Seven impenetrable particles of unequal masses

Point particles of masses 4, 6, 2, 6, 3, 3 and 6 keep that order in a hard box of length 1. H = −Σ(1/mᵢ)∂ᵢ², and ψ vanishes at every contact, so this is a billiard in a 7-simplex. Bound its ground energy E, in units of π².

Bounds are rounded outwards (lower ones down, upper ones up). Percentages come from the printed bounds.

Equal masses m are free fermions with E = 140/m, and adding mass lowers E, so 70/3 ≤ E ≤ 70.

Let s₀, …, s₇ be the gaps. Their product φ is positive, and its local energy Hφ/φ, whose minimum is a lower bound (Barta), is 1/(2s₀s₁) + 1/(3s₁s₂) + 1/(s₂s₃) + 1/(3s₃s₄) + 2/(3s₄s₅) + 2/(3s₅s₆) + 1/(3s₆s₇). Apply AM–GM with the weights (7, 3, 8, 3, 6, 5, 5)/37. The resulting monomial is least at s = (7, 10, 11, 11, 9, 11, 10, 5)/74, so π²E ≥ 8×37³/(5⁵·7⁷·9⁹·10²⁰·11³³·15⁵·16⁸·18¹²·28⁷·30⁵)^(1/37), or E ≥ 22.79.

Dropping the kinetic energy of every (k + 1)-th particle turns it into a wall that may stand anywhere. A block between walls costs e/length², and by Hölder the blocks together cost at least (Σ∛e)³. Unequal blocks are triangles and tetrahedra, certified by finite elements. Their e and all cube roots are rounded down.

k | frozen particles | blocks' masses and e | cost
1 | 1, 3, 5, 7 | (6) 1/6; (6) 1/6; (3) 1/3 | (0.550 + 0.550 + 0.693)³ ≥ 5.764
1 | 2, 4, 6 | (4) 1/4; (2) 1/2; (3) 1/3; (6) 1/6 | (0.629 + 0.793 + 0.693 + 0.550)³ ≥ 18.92
2 | 1, 4, 7 | (6, 2) 1.555; (3, 3) 5/3 | (1.158 + 1.185)³ ≥ 12.86
2 | 2, 5 | (4) 1/4; (2, 6) 1.555; (3, 6) 1.214 | (0.629 + 1.158 + 1.066)³ ≥ 23.22
2 | 3, 6 | (4, 6) 1.031; (6, 3) 1.214; (6) 1/6 | (1.010 + 1.066 + 0.550)³ ≥ 18.10
3 | 1, 5 | (6, 2, 6) 3.514; (3, 6) 1.214 | (1.520 + 1.066)³ ≥ 17.29
3 | 2, 6 | (4) 1/4; (2, 6, 3) 4.622; (6) 1/6 | (0.629 + 1.665 + 0.550)³ ≥ 23.00
3 | 3, 7 | (4, 6) 1.031; (6, 3, 3) 3.752 | (1.010 + 1.553)³ ≥ 16.83
3 | 4 | (4, 6, 2) 4.173; (3, 3, 6) 3.752 | (1.609 + 1.553)³ ≥ 31.61

Each particle moves in k of its k + 1 rows, so E ≥ 5.764 + 18.92 ≥ 24.68, E ≥ (12.86 + 23.22 + 18.10)/2 ≥ 27.09 and E ≥ (17.29 + 23.00 + 16.83 + 31.61)/3 ≥ 29.57. From above, try Πsᵃ, with a power a for each gap.

gap | adjacent Σ1/m | a | Σ(1/m)/(2a − 1) | mean s
s₀ | 1/4 | 5/4 | 1/6 | 3.5/32 = 0.109
s₁ | 1/4 + 1/6 = 5/12 | 3/2 | 5/24 | 4/32 = 0.125
s₂ | 1/6 + 1/2 = 2/3 | 7/4 | 4/15 | 4.5/32 = 0.141
s₃ | 1/2 + 1/6 = 2/3 | 7/4 | 4/15 | 4.5/32 = 0.141
s₄ | 1/6 + 1/3 = 1/2 | 3/2 | 1/4 | 4/32 = 0.125
s₅ | 1/3 + 1/3 = 2/3 | 7/4 | 4/15 | 4.5/32 = 0.141
s₆ | 1/3 + 1/6 = 1/2 | 3/2 | 1/4 | 4/32 = 0.125
s₇ | 1/6 | 1 | 1/6 | 3/32 = 0.094

With Σ(2a + 1) = 32 and the fourth column's sum, Dirichlet's integral gives π²E ≤ 31×30×(221/120)/4. A polynomial factor improves on it:

degree | terms | E ≤ | excess over 31.61 | time
0 | 1 | 43.39 | 37% | 6 ms
1 | 8 | 43.21 | 37% | 7 ms
2 | 36 | 39.90 | 26% | 10 ms
3 | 120 | 39.04 | 24% | 30 ms

So 31.61 ≤ E ≤ 39.04, where the lower bound is the cost of freezing particle 4, since each row is a bound by itself. The last trial state has the mean gaps (0.101, 0.121, 0.142, 0.143, 0.130, 0.144, 0.129, 0.090).